The form factor and mean inverse square radius of a valence electron in Hellmann's pseudopotential, for l = 1

One particle moves in the 3D continuum with H = −½∇² + V, where V = −1/r + 2 exp(−r/2)/r. Its lowest state with angular momentum l = 1 is ψ, with energy E₀. Enclose the form factor F = ⟨sin(qr)/(qr)⟩ at q = 1/5 and the mean inverse square radius ⟨1/r²⟩, using trial functions that are r exp(−κr) times a polynomial of n terms. Bounds are rounded outwards. Widths are taken from the printed bounds; other table entries, intermediate steps and diagnostics use unrounded values.

The bound τ is rounded up, except where it multiplies another number. The table's energies E and the margin after “within” are rounded up too.

The core term is positive, so V ≥ −1/r, and the second l = 1 level is at least that Coulomb problem's, β = −1/18.

Take the radial trial function φ = g = r exp(−r/4). Averages over the density g²r² are [rᵏ exp(−μr)] = (1/768)(k + 4)!/(1/2 + μ)^(k + 5). Hφ = hg, with h = −1/(2r) − 1/32 + 2 exp(−r/2)/r. So E = [h] = −1/16 − 1/32 + 1/64 = −5/64 = −0.078125, and [h²] = 1/192 + 1/256 + 1/1024 − 1/192 − 1/1024 + 1/324 = 145/20736 ≈ 0.00699267, which before rounding leaves the variance σ² ≈ 0.00088915. By Temple and Eckart, φ's angle to ψ has tan θ ≤ τ = σ/(β − E) = 0.029819/0.022569 ≈ 1.33.

Expanding ⟨ψ|A|φ⟩ about either state shows that their means differ by at most τ(Δ + Δ_ψ), where Δ and Δ_ψ are the standard deviations of A in φ and ψ. For A = sin(r/5)/(r/5), φ has ⟨A⟩ = 328125/707281 ≈ 0.4639 and ⟨A²⟩ = 65075/206763, so Δ = 0.3154. The gap limits ψ's spread: Aψ's excited part has the energy ½⟨A′²⟩, so Δ_ψ² ≤ ⟨A′²⟩/(2(β − E)) ≤ 0.4707², as |A′| ≤ 1/10. So ⟨A⟩ ≤ 0.4639 + 1.321×(0.3154 + 0.4707) ≈ 1.503, and likewise ⟨A⟩ ≥ −0.575. Trivially, also ⟨A⟩ ≤ 1.

For A = 1/r², Hardy's inequality for l = 1 gives A ≤ 8T/9. For l = 1, the kinetic energy T obeys T/2 − 1/r ≥ −1/4, so T ≤ 2(H + 1/4). The error δ = φ − ψ cos θ has ‖δ‖² ≤ τ²/(1 + τ²) = 0.636 and, by Temple, ⟨δ|H − E₀|δ⟩ = E − E₀ ≤ σ²/(β − E) = 0.0394. So ⟨δ|T|δ⟩ ≤ 2(0.0394 + 0.636×0.1719) ≈ 0.298. In φ, ⟨A⟩ = 1/48 ≈ 0.02083, and since √⟨A⟩ is a norm, cos θ √⟨A⟩ in ψ is within 0.515 of 0.1443. That gives [0.00, 1.20].

Each row takes the round κ with the least τ, in a range set by a numerical estimate of ⟨r⟩, with round coefficients up to n = 2 and Ritz vectors beyond, all evaluated in exact rationals. The times leave out the search:
n | κ | ms | E | σ | τ | F in φ | in ψ | ⟨1/r²⟩ in φ | in ψ
1 | 1/4 | 0.5 | −0.0781250 | 0.0298 | 1.33 | 0.4639 | [−0.58, 1.00] | 0.02083 | [0.00, 1.20]
2 | 2/5 | 0.8 | −0.0816913 | 0.00484 | 0.186 | 0.5648 | [0.436, 0.693] | 0.02273 | [0.0018, 0.0690]
3 | 1/2 | 2 | −0.0818718 | 0.00175 | 0.0665 | 0.6018 | [0.557, 0.647] | 0.02441 | [0.0137, 0.0383]
4 | no smaller τ found | – | – | – | – | – | – | – | –
6 | 1/2 | 7 | −0.0818983 | 0.000179 | 0.00679 | 0.5959 | [0.5913, 0.6005] | 0.02426 | [0.0230, 0.0256]
8 | 3/5 | 7 | −0.0818983 | 3.10×10⁻⁵ | 0.00118 | 0.5959 | [0.5951, 0.5967] | 0.02426 | [0.02404, 0.02448]
12 | 3/5 | 24 | −0.0818983 | 4.60×10⁻⁶ | 0.000175 | 0.59589 | [0.59577, 0.59602] | 0.024260 | [0.024227, 0.024292]

The last intervals are 0.042% and 0.27% of their middles wide. Finite differences (uncertified) give F = 0.5959 and ⟨1/r²⟩ = 0.02426, and the rest of the spectrum from −0.042, so β keeps 66% of the gap. The worked φ's true tan θ is 0.28, against 1.4. For F, the true Δ_ψ is 0.237, against the last row's bound of 0.436.